The saturation field of the Hubbard model on a two-dimensional net with four-rings, hexagons and three sites per cell

Spin-½ electrons move on an infinite two-dimensional lattice with sites A, B and C in each cell. Each cell's bonds, with the far end's cell offset in brackets, are of three types:
  α: A–B, B–A(1,1)
  β: B–C, C–B(1,1)
  γ: C–C(0,1)
Coordination numbers are 2 for A, and 4 for B and C.

  H = −Σ_bonds t T_ij + Σ_sites U d_i,

with T_ij = Σ_σ (c†_iσ c_jσ + h.c.), n_i = n_i↑ + n_i↓ and d_i = n_i↑ n_i↓. Here t = 1 and U = 4. There is n = 1 electron per site. A field adds −ω times the total Sᶻ. What is the least ω = ω_c at which the state with all spins up is a ground state?

Bounds are rounded outwards (lower ones down, upper ones up), and Lanczos's values of Δ up. Percentages come from the printed bounds.

A lower bound on ω_c. The polarized state cannot hop, and is an eigenstate of H with energy 0 per site. If one flipped spin changes H by Δ, a dilute gas of them wins for ω < −Δ. Apply S⁻_A − 2 S⁻_B + 3 S⁻_C, summed over the cells R with phase exp(ik·R) at k = (π, π). Lanczos's recursion from this state has the diagonal elements 0, 4, 3276/823, ≈4.0006, ≈3.9997 and squared couplings 104/7, 2469/182, ≈12.760, ≈15.147. Numbers marked ≈ are rounded from exact fractions, which the later steps use. Two vectors give Δ = 2 − √(4 + 104/7) ≤ −2.3424, and further ones −2.9646, −3.1839 and −3.3017.
A larger basis has every configuration, up to translation, that H reaches in a few steps from a flip within one site. With 141 of them, the lowest Δ is about −2.759 at k = (0, 0), −2.657 at (0, π/2), −2.635 at (0, π), −3.133 at (2π/3, −2π/3), −2.629 at (2π/3, 2π/3), −1.730 at (π, 0) and −3.313 at (π, π). At k = (π, π) the proved bounds are:
steps | configurations | ω_c is at least
1 | 13 | 2.3506
2 | 35 | 2.9740
3 | 75 | 3.1983
4 | 141 | 3.3132
6 | 339 | 3.3941
9 | 771 | 3.4181
The flip can also fall apart. A hole at k = (π, π) changes H by at most −3.6038, and a distant down electron at k = (0, 0) by at most 0.3962, so ω_c ≥ 3.2076, which is no better.

An upper bound. Spread the terms of one cell of H − ωSᶻ − μ Σ n_i over equivalent places in a cluster operator h, or in several (I, II, …). The whole is then a positive sum of symmetric copies of these, so if all spins up is lowest in each, it is an exact ground state. The table has the least ω for which this was proved, with each type of term's total shared equally and with the shares optimized. In equal sharing, each of several clusters counts once for every symmetric copy that it has per cell. Sites are named by position, so B10 is site B of cell (1,0).
row | sites | bonds | equal weights | optimized | excess over 3.4181 | seconds
(a) | A00 B00; B00 C00; C00 C01 | 1α; 1β; 1γ | 6.247 | 5.307 | 55% | 0.1
(b) | B00 C00 A11; B00 C00 C01 | 1α 1β; 1β 1γ | 6.479 | 4.842 | 42% | 0.3
(c) | B00 C00 C01 A11 | 1α 1β 1γ | 5.458 | 4.734 | 38% | 0.1
(d) | B00 C00 C01 A11 B11 | 2α 2β 1γ | 5.188 | 4.540 | 33% | 0.2
(e) | B00 C00 B01 C01 A11 B11 | 2α 3β 1γ | 4.795 | 4.437 | 30% | 0.8
(f) | C00 B01 C01 C02 A12 B12 | 2α 2β 2γ | 6.359 | 4.311 | 26% | 0.8
(g) | B00 C00 B01 C01 A11 B11 A12 | 3α 3β 1γ | 4.695 | 4.427 | 30% | 2
(h) | B00 C00 C01 A11 B11 C11 A22 | 3α 3β 1γ | 5.802 | 4.310 | 26% | 4

Row (a), with sites numbered from 1 as listed, has bonds α 12 in I, β 12 in II and γ 12 in III. At ω = 5.31 and μ = 2, take
  h on I = −2 T_12 + 4 d_1 − 0.278 d_2 − 2 n_1 + 0.139 n_2 − 5.31 Sᶻ_1 − 1.999 Sᶻ_2.
  h on II = −2 T_12 + 4.278 d_1 + 0.623 d_2 − 2.139 n_1 − 0.312 n_2 − 3.311 Sᶻ_1 − 2.655 Sᶻ_2.
  h on III = −T_12 + 3.377(d_1 + d_2)/2 − 1.688(n_1 + n_2)/2 − 2.655(Sᶻ_1 + Sᶻ_2)/2.
All spins up has −5.5155, −5.434 and −3.0155. With Sᶻ lower by ½, 1, 3/2, … the lowest levels exceed that by about 0.001, 0.002, 4.40, 7.31 on I; 0.44, 0.001, 3.56, 5.97 on II; 0.51, 0.0009, 1.84, 2.66 on III. So ω_c ≤ 5.31. The table's 5.307 has a separate certificate, not shown, with less rounded coefficients.

Row (b) has bonds α 13, β 12 in I and β 12, γ 23 in II. At ω = 4.85 and μ = 2, take
  h on I = −2 T_13 − 0.167 T_12 + 4 d_3 + 0.449 d_1 − 0.08 d_2 − 2 n_3 − 0.224 n_1 + 0.04 n_2 − 4.85 Sᶻ_3 − 2.272 Sᶻ_1 − 0.204 Sᶻ_2.
  h on II = −1.833 T_12 − T_23 + 3.551 d_1 + 4.749 d_2 − 0.669 d_3 − 1.776 n_1 − 2.375 n_2 + 0.335 n_3 − 2.578 Sᶻ_1 − 3.288 Sᶻ_2 − 1.358 Sᶻ_3.
All spins up has −5.847 and −7.428. The levels exceed that by about 0.0007, 0.003, 0.21, 0.40, 4.64, 7.33 on I; 0.002, 0.004, 0.76, 1.70, 5.36, 7.22 on II. So ω_c ≤ 4.85. The table's 4.842 has a separate certificate.

Row (e) has bonds α 15 56, β 12 26 34, γ 24. At ω = 4.44 and μ = 2, take
  h = −2(T_15 + T_56)/2 − 1.816(T_12 + T_26)/2 − 0.184 T_34 − T_24 + 4 d_5 + 4.216(d_1 + d_6)/2 − 0.216 d_3 + 2.998 d_2 + 1.002 d_4 − 2 n_5 − 2.108(n_1 + n_6)/2 + 0.108 n_3 − 1.499 n_2 − 0.501 n_4 − 4.44 Sᶻ_5 − 4.13(Sᶻ_1 + Sᶻ_6)/2 − 0.31 Sᶻ_3 − 2.95 Sᶻ_2 − 1.49 Sᶻ_4.
All spins up has −12.66. The levels exceed that by about 0.0008, 0.002, 0.07, 0.31, 1.25, 1.69, 3.10, 3.49, 6.27, 7.75, 11.23, 13.32. So ω_c ≤ 4.44. The table's 4.437 has a separate certificate.

Row (f) has bonds α 25 56, β 23 36, γ 13 34. At ω = 4.32 and μ = 2, take
  h = −2(T_25 + T_56)/2 − 2(T_23 + T_36)/2 − (T_13 + T_34)/2 + 4 d_5 + 4(d_2 + d_6)/2 + 0.5(d_1 + d_4)/2 + 3.5 d_3 − 2 n_5 − 2(n_2 + n_6)/2 − 0.25(n_1 + n_4)/2 − 1.75 n_3 − 4.32 Sᶻ_5 − 4.32(Sᶻ_2 + Sᶻ_6)/2 − 1.174(Sᶻ_1 + Sᶻ_4)/2 − 3.146 Sᶻ_3.
All spins up has −12.48. The levels exceed that by about 0.14, 0.004, 0.36, 0.58, 1.14, 1.37, 2.89, 3.27, 6.14, 7.40, 10.86, 12.96. So ω_c ≤ 4.32. The table's 4.311 has a separate certificate.

Row (h) is best, and equal weights reach only 4.695. Result: 3.4181 ≤ ω_c ≤ 4.31. So no larger complex can lie more than 0.8919 per flip below the best of the trial states. The upper bound comes from row (h), by a separate certificate that is not shown.